13 strictly correlated electrons in a dome-shaped cloud with a dome-shaped core

In continuous three-dimensional space, 13 electrons have a density ρ that is the sum of a part ∝ √(1 − r²/4) for r < 2, holding 2, and a part ∝ (1 − r²/36)³ for r < 6, holding 11. Pairs at distance d repel with w = 1/d. V is the least mean repulsion of any plan, a joint distribution of the 13 positions with density ρ.

Bounds on V and on integrals are rounded outwards (lower ones down, upper ones up), and percentages come from the printed numbers unless stated otherwise. The tangent's constant term is rounded down.

For a closed-form bound, project each position stereographically to a unit vector X in four dimensions, with r = 2.4 on the equator. Then 1/d = cc′/|X − X′| for c² = 4.8/(5.76 + r²). By its tangent in |X − X′|² near 1.45², 1/|X − X′| is at least 0.7064 + 0.328 X·X′. The pair sums are squares of Σc and ΣcX less self-terms, and a mean square is at least the squared mean. With ∫ρc ≥ 8.076, ∫ρc² ≤ 5.253 and |∫ρcX| ≥ 0.47, this gives V ≥ ½[0.7064(8.076² − 5.253) + 0.328(0.47² − 5.253)] ≥ 20.3.

Upper bounds. The mean number N(r) within r is 1, 2, … at r = 1.13, 1.46, 1.71, 1.95, 2.27, 2.56, 2.83, 3.09, 3.36, 3.65, 3.97, 4.39. Cut ρ into 2600 thin shells of equal weight, deal them into 200 equally likely configurations, optimize each one's angles and rotate it at random. Placing electrons at N(r) = t, 1 + t, 2 + t, … for 0 < t < 1 gives V ≤ 21.619, the zigzag t, 2 − t, 2 + t, 4 − t, 4 + t, … gives 21.585, and annealing the deal gives 21.579 (9 s).

Lower bounds. Suppose w ≥ g = u(r) + u(r′) + Σ_{l≤L} K_l(r, r′) P_l(cos θ) at all radii and mutual angles θ, where each kernel K_l is positive semidefinite. Summed over all pairs and self-pairs, its term is a sum of squared multipole moments, which average at least those of ρ (zero for l > 0). So V ≥ 12∫ρu + ½∬ρρK₀ − ½Σ∫ρK_l(r, r). A semidefinite program finds g in 20 radial splines, and interval arithmetic checks it everywhere, lowering it slightly where needed. Gaps to the best plan are relative to its repulsion:
L | unknowns | V ≥ | gap | time | g at r = r′ = 2.7
0 | 210 | 15.821 | 27% | 2 s | 0.185
1 | 420 | 20.430 | 5.3% | 4 s | 0.261 + 0.113 cos θ
2 | 630 | 21.260 | 1.5% | 6 s | 0.284 + 0.148 cos θ + 0.048 P₂
3 | 840 | 21.536 | 0.20% | 9 s | 0.300 + 0.178 cos θ + 0.082 P₂ + 0.028 P₃
4 | 1050 | 21.546 | 0.15% | 15 s | 0.305 + 0.186 cos θ + 0.094 P₂ + 0.036 P₃ + 0.008 P₄
6 | 1470 | 21.547 | 0.15% | 19 s | 0.304 + 0.185 cos θ + 0.094 P₂ + 0.036 P₃ + 0.007 P₄
Terms of g under 0.0005 in size are left out.

So 21.547 ≤ V ≤ 21.579. What follows is uncertified. In the best plan, multipole fluctuations account for 3% of the unrounded gap (l = 0), 3% (l = 1), 8% (l = 2), 6% (l = 3) and 5% (l = 4). The rest is any other l, w − g on the plan's pairs, and discretization.

The bound's derivative approximates the Kantorovich potential v = δV/δρ; a trap −v would balance the repulsion. The last three columns are averages over the best plan, for an electron at r and for the count within r:
r | N(r) | ρ | v − v(5) | r² × outward force | distance to nearest neighbour | count's variance
0.65 | 0.20 | 0.17 | 2.66 | 0.18 | 2.0 | 0.2
0.94 | 0.59 | 0.16 | 2.52 | 0.49 | 2.0 | 0.2
1.4 | 1.81 | 0.14 | 2.23 | 1.38 | 2.0 | 0.7
1.8 | 3.39 | 0.10 | 1.94 | 2.48 | 2.1 | 0.3
2.1 | 4.47 | 0.054 | 1.71 | 3.41 | 2.2 | 0.8
2.5 | 5.78 | 0.045 | 1.40 | 4.63 | 2.3 | 0.5
2.9 | 7.26 | 0.036 | 1.12 | 5.83 | 2.5 | 0.4
3.2 | 8.40 | 0.029 | 0.918 | 6.62 | 2.6 | 0.5
3.6 | 9.84 | 0.021 | 0.672 | 7.52 | 2.9 | 0.2
4 | 11.08 | 0.014 | 0.451 | 8.31 | 3.1 | 0.4
4.6 | 12.36 | 0.0056 | 0.165 | 9.21 | 3.6 | 0.6
5 | 12.79 | 0.0023 | 0 | 9.66 | 3.8 | 0.2

How closely the rounded series for g follow w at r = r′ = 2.7:
θ | w | L = 1 | L = 2 | L = 4 | L = 6
15° | 1.419 | 0.370 | 0.470 | 0.604 | 0.601
30° | 0.716 | 0.359 | 0.442 | 0.537 | 0.535
45° | 0.484 | 0.341 | 0.401 | 0.450 | 0.449
60° | 0.370 | 0.318 | 0.352 | 0.368 | 0.367
75° | 0.304 | 0.290 | 0.303 | 0.304 | 0.303
90° | 0.262 | 0.261 | 0.260 | 0.261 | 0.260
105° | 0.233 | 0.232 | 0.227 | 0.233 | 0.232
120° | 0.214 | 0.205 | 0.204 | 0.214 | 0.213
150° | 0.192 | 0.163 | 0.186 | 0.191 | 0.191
180° | 0.185 | 0.148 | 0.184 | 0.185 | 0.184

Each program's dual is a relaxed pair distribution. In any plan 13 + 2⟨Σ_{i<j} P_l(cos θ)⟩ is a mean square, but these distributions need to keep it nonnegative only for l ≤ L:
l | L = 1 | L = 2 | L = 4 | L = 6 | plan
1 | 0.3 | 0.02 | 0.04 | 0.04 | 0.02
2 | −61 | 1.4 | 0.8 | 0.9 | 1.1
3 | 31 | −51 | 3 | 3 | 3.0
4 | 63 | 69 | 2.1 | 1.7 | 1.0
5 | −7 | 1.6 | 21 | 21 | 27
6 | −22 | 44 | 28 | 34 | 23